Density-matrix bounds for boron trichloride (BCl₃) as the B–Cl1 bond stretches, (10e, 9o)

The model geometry is planar D3h, with these bond lengths in Å: each B–Cl 1.74. From there B–Cl1 is set to r = 1.5, 1.74, 2.1, 2.5, 3, 3.5 and 4.4 Å, the pieces moving rigidly. At each point H is the Coulomb Hamiltonian of 10 electrons in the 9 natural orbitals of a ¹A₁ CASSCF/cc-pVDZ solution, with 23 inner orbitals (11 a₁, 1 a₂, 3 b₁, 8 b₂) kept full. This finite model is defined by its integrals in double precision, and its lower bounds say nothing about the continuum.

Orbitals at 1.74 Å (C2v labels; main atomic weights):
1 (a₂): nonbonding π; Cl2/Cl3 3p 100%
2 (b₁): π(B–Cl2, B–Cl3); Cl2/Cl3 3p 75%, B 2p 20%
3 (a₁): σ(B–Cl1); Cl1 3p 68%, B 2p 16%
4 (a₁): σ(B–Cl2, B–Cl3); Cl2/Cl3 3p 68%, B 2s 17%
5 (b₂): σ(B–Cl2, B–Cl3); Cl2/Cl3 3p 73%, B 2p 25%
6 (a₁): σ*(B–Cl2, B–Cl3); B 2s 43%, Cl2/Cl3 3p 28%, non-valence 14%
7 (b₁): π*(B–Cl); B 2p 67%, Cl2/Cl3 3p 15%, non-valence 13%
8 (b₂): σ*(B–Cl2, B–Cl3); B 2p 41%, Cl2/Cl3 3p 23%, non-valence 26%
9 (a₁): σ*(B–Cl1); B 2p 39%, Cl1 3p 24%, non-valence 19%

E(r) is H's lowest singlet eigenvalue, in millihartree (mEh) from −1403.323 hartree. The correlation energy will mean its depth below the restricted Hartree–Fock solution of H that is reached from Φ, the closed-shell determinant of these orbitals with most weight in that state. How do the lower bounds hold up along this path, and do MP2 or coupled cluster fall below them?

Energy bounds are rounded outwards (lower ones down, upper ones up), and MP2, CCSD and CCSD(T) energies towards E. The bounds' gaps, and the percentages that follow, come from the printed numbers.

⟨H⟩ is linear in the one- and two-electron density matrices (the moments), so its minimum under conditions that every state obeys is a lower bound, here certified in interval arithmetic. The minimizing moments are called the optimum. With annihilators a, occupations n = a†a and their total N, ⟨B†B⟩ ≥ 0 for any linear combination B of monomials aa (D), a†a† (Q) or a†a (G). For aaa (T1) or a†aa (T2), the three-electron terms cancel in ⟨B†B + BB†⟩ ≥ 0. The moments are spin-invariant, and obey the sum rules ⟨X(N − 10)⟩ = ⟨XS_z⟩ = 0 for X = 1 or a†a.

Full CI gives the trial state Ψ (¹A₁), which is numerically exact, so the gaps below are the lower bounds' own slack.
r | natural occupations | weight of Φ | correlation energy | E ≤
1.5 Å | 1.99 1.99 1.99 1.98 1.98 0.02 0.02 0.02 0.01 | 0.97 | 56.6 | −10.280
1.74 Å | 1.99 1.99 1.98 1.98 1.98 0.02 0.02 0.02 0.02 | 0.96 | 62.4 | −62.844
2.1 Å | 1.99 1.99 1.98 1.98 1.96 0.04 0.02 0.02 0.02 | 0.95 | 71.5 | −37.508
2.5 Å | 1.99 1.99 1.98 1.98 1.91 0.09 0.03 0.02 0.02 | 0.92 | 82.9 | 14.400
3 Å | 1.99 1.99 1.98 1.98 1.75 0.25 0.03 0.02 0.02 | 0.85 | 104 | 62.922
3.5 Å | 1.99 1.99 1.98 1.98 1.48 0.52 0.02 0.02 0.02 | 0.71 | 137 | 86.423
4.4 Å | 1.99 1.99 1.98 1.98 1.13 0.87 0.02 0.02 0.02 | 0.55 | 190 | 95.802

Lower bounds, with each gap as a share of the correlation energy:
r | DQ | DQG | DQG+T1 | DQG+T1+T2
1.5 Å | −268 (455%) | −16.90 (12%) | −12.081 (3.2%) | −10.430 (0.27%)
1.74 Å | −344 (451%) | −70.51 (12%) | −65.01 (3.5%) | −63.040 (0.31%)
2.1 Å | −347 (433%) | −46.44 (12%) | −40.27 (3.9%) | −37.781 (0.38%)
2.5 Å | −316 (399%) | 4.32 (12%) | 10.99 (4.1%) | 14.062 (0.41%)
3 Å | −314 (362%) | 51.73 (11%) | 58.70 (4.1%) | 62.541 (0.37%)
3.5 Å | −316 (294%) | 74.93 (8.4%) | 81.83 (3.4%) | 86.048 (0.27%)
4.4 Å | −318 (218%) | 84.68 (5.9%) | 91.31 (2.4%) | 95.422 (0.20%)
mean seconds | 0.1 | 0.2 | 0.5 | 3.8

Next is the DQG optimum, uncertified. An eigenvalue is the least value of a condition's mean square over B with coefficients of norm 1 (– if above −10⁻⁵).
r | DQG gap | largest difference from Ψ's occupations | T1 eigenvalue | T2 eigenvalue | gap closed by T1
1.5 Å | 6.62 | 0.0044 | −0.0038 | −0.0064 | 73%
1.74 Å | 7.666 | 0.0053 | −0.0051 | −0.0080 | 72%
2.1 Å | 8.932 | 0.0060 | −0.0063 | −0.0094 | 69%
2.5 Å | 10.08 | 0.0082 | −0.0072 | −0.011 | 66%
3 Å | 11.192 | 0.010 | −0.0078 | −0.011 | 62%
3.5 Å | 11.493 | 0.0079 | −0.0078 | −0.011 | 60%
4.4 Å | 11.122 | 0.0096 | −0.0079 | −0.011 | 60%

At 1.74 Å, Ψ has the leading weights |222220000⟩ 0.961, |222111010⟩ 0.0056, |220220002⟩ 0.0048 (digits are occupations of that point's natural orbitals, in order). The DQG optimum violates T1, for example on orbitals 5 [σ(B–Cl2, B–Cl3)] and 6, 8 [σ*(B–Cl2, B–Cl3)]. For B = a₈↑a₆↑a₅↑ (braces are anticommutators), {B†, B} = n₅↑n₆↑n₈↑ + (1−n₅↑)(1−n₆↑)(1−n₈↑) = 1 − n₅↑ − n₆↑ − n₈↑ + n₅↑n₆↑ + n₅↑n₈↑ + n₆↑n₈↑ has the mean 0.0002 in Ψ, but −0.0015 in that optimum. Alone, this inequality gives E ≥ −70.39, closing 1.6% of the gap.

That optimum also violates T2, for example on orbitals 4, 5 [σ(B–Cl2, B–Cl3)] and 6, 8 [σ*(B–Cl2, B–Cl3)]. Take B₁ = a†₄↓a₈↑a₅↑ and B₂ = a†₄↓a₆↑a₄↑.
rounded mean of | Ψ | DQG
{B₁†, B₁} = (1−n₄↓)n₅↑n₈↑ + n₄↓(1−n₅↑)(1−n₈↑) = n₄↓ − n₄↓n₅↑ − n₄↓n₈↑ + n₅↑n₈↑ | 0.0038 | 0.0026
{B₂†, B₂} = n₄↑(1−n₄↓)n₆↑ + (1−n₄↑)n₄↓(1−n₆↑) | 0.0033 | 0.0004
{B₁†, B₂} = [(1−n₄↓) + n₄↓]a†₅↑a†₈↑a₆↑a₄↑ = a†₅↑a†₈↑a₆↑a₄↑ | 0.0030 | 0.0024
In the last column the cross term's size exceeds the Cauchy–Schwarz limit √(0.0026×0.0004) = 0.0010. For B = B₁ − B₂, ⟨B†B + BB†⟩ = 0.0026 + 0.0004 − 2×0.0024 = −0.0018, against 0.0011 in Ψ. Alone, this 2×2 block gives E ≥ −70.41, closing 1.3% of the gap.

At 3.5 Å, where the DQG gap is largest in mEh, Ψ has the leading weights |222220000⟩ 0.714, |222202000⟩ 0.251, |221120011⟩ 0.0039. The DQG optimum violates T1, for example on orbitals 3 [σ(B–Cl2, B–Cl3)], 6 [σ*(B–Cl1)] and 8 [σ*(B–Cl2, B–Cl3)]. For B = a₈↑a₆↑a₃↑, {B†, B} = n₃↑n₆↑n₈↑ + (1−n₃↑)(1−n₆↑)(1−n₈↑) = 1 − n₃↑ − n₆↑ − n₈↑ + n₃↑n₆↑ + n₃↑n₈↑ + n₆↑n₈↑ has the mean 0.004 in Ψ, but −0.002 in that optimum. Alone, this inequality gives E ≥ 74.96, closing 0.3% of the gap.

That optimum also violates T2, for example on orbitals 3 [σ(B–Cl2, B–Cl3)], 5 [σ(B–Cl1)] and 8 [σ*(B–Cl2, B–Cl3)]. Take B₁ = a†₃↓a₈↑a₃↑ and B₂ = a†₅↓a₈↑a₃↑.
rounded mean of | Ψ | DQG
{B₁†, B₁} = n₃↑(1−n₃↓)n₈↑ + (1−n₃↑)n₃↓(1−n₈↑) = n₃↓ − n₃↑n₃↓ + n₃↑n₈↑ − n₃↓n₈↑ | 0.0033 | 0.0002
{B₂†, B₂} = n₃↑(1−n₅↓)n₈↑ + (1−n₃↑)n₅↓(1−n₈↑) | 0.0042 | 0.0000
{B₁†, B₂} = −[n₃↑n₈↑ − (1−n₃↑)(1−n₈↑)]a†₅↓a₃↓ = (1 − n₃↑ − n₈↑)a†₅↓a₃↓ | 0.0004 | 0.0021
In the last column B₂ has a mean square of about zero, which by Cauchy–Schwarz leaves no room for such a cross term. For B = B₁ − B₂, ⟨B†B + BB†⟩ = 0.0002 + 0.0000 − 2×0.0021 = −0.0040, against 0.0067 in Ψ. Alone, this 2×2 block gives E ≥ 74.96, closing 0.3% of the gap.

At 4.4 Å, Ψ has the leading weights |222220000⟩ 0.548, |222202000⟩ 0.419, |221120011⟩ 0.0030. The DQG optimum violates T1, for example on orbitals 4 [σ(B–Cl2, B–Cl3)], 6 [σ*(B–Cl1)] and 8, 9 [σ*(B–Cl2, B–Cl3)]. Take B₁ = a₉↑a₆↑a₄↑ and B₂ = a₉↑a₈↑a₄↑.
rounded mean of | Ψ | DQG
{B₁†, B₁} = n₄↑n₆↑n₉↑ + (1−n₄↑)(1−n₆↑)(1−n₉↑) = 1 − n₄↑ − n₆↑ − n₉↑ + n₄↑n₆↑ + n₄↑n₉↑ + n₆↑n₉↑ | 0.0034 | 0.0006
{B₂†, B₂} = n₄↑n₈↑n₉↑ + (1−n₄↑)(1−n₈↑)(1−n₉↑) | 0.0006 | −0.0003
{B₁†, B₂} = [n₄↑n₉↑ − (1−n₄↑)(1−n₉↑)]a†₆↑a₈↑ = −(1 − n₄↑ − n₉↑)a†₆↑a₈↑ | 0.0007 | 0.0024
The last column's −0.0003 for B₂ is already impossible, and the cross term makes it worse. For B = B₁ − B₂, ⟨B†B + BB†⟩ = 0.0006 − 0.0003 − 2×0.0024 = −0.0045, against 0.0026 in Ψ. Alone, this 2×2 block, the better of two tried, gives E ≥ 84.76, closing 0.7% of the gap.

MP2, CCSD (iterated from the CISD amplitudes) and CCSD(T) are floating-point values for the same H, on the restricted Hartree–Fock solution that Φ relaxes to. A value below a lower bound is marked with the first rung that shows it. Unmarked values lie above E.
r | HOMO–LUMO gap (hartree) | MP2 | CCSD | CCSD(T)
1.5 Å | 0.67 | −0.1 | −9.58 | −10.130
1.74 Å | 0.67 | −51.1 | −61.97 | −62.670
2.1 Å | 0.65 | −22.4 | −36.37 | −37.29
2.5 Å | 0.52 | 35.2 | 15.85 | 14.66
3 Å | 0.36 | 95.6 | 64.90 | 63.038
3.5 Å | 0.26 | 136.5 | 89.2 | 85.03 < DQG+T1+T2
4.4 Å | 0.16 | 159.6 | 99.0 | 87.7 < DQG+T1
CCSD(T) is below this H's exact energy at 3.5 Å and 4.4 Å, at 4.4 Å by at least 95.422 − 87.7 = 7.722 mEh (4.1% of the correlation energy).

One point's lower bound and another's upper bound enclose E(4.4 Å) − E(1.74 Å), which the trial energies put at 158.646.
conditions | at least | at most | width over that
DQG | 84.68 − (−62.844) = 147.524 | 95.802 − (−70.51) = 166.312 | 12%
DQG+T1 | 91.31 − (−62.844) = 154.154 | 95.802 − (−65.01) = 160.812 | 4.2%
DQG+T1+T2 | 95.422 − (−62.844) = 158.266 | 95.802 − (−63.040) = 158.842 | 0.36%
DQG proves that 1.74 Å is the lowest of these points in this orbital space, whereas DQ cannot rule out 1.5 Å, 2.1 Å, 2.5 Å, 3 Å, 3.5 Å or 4.4 Å.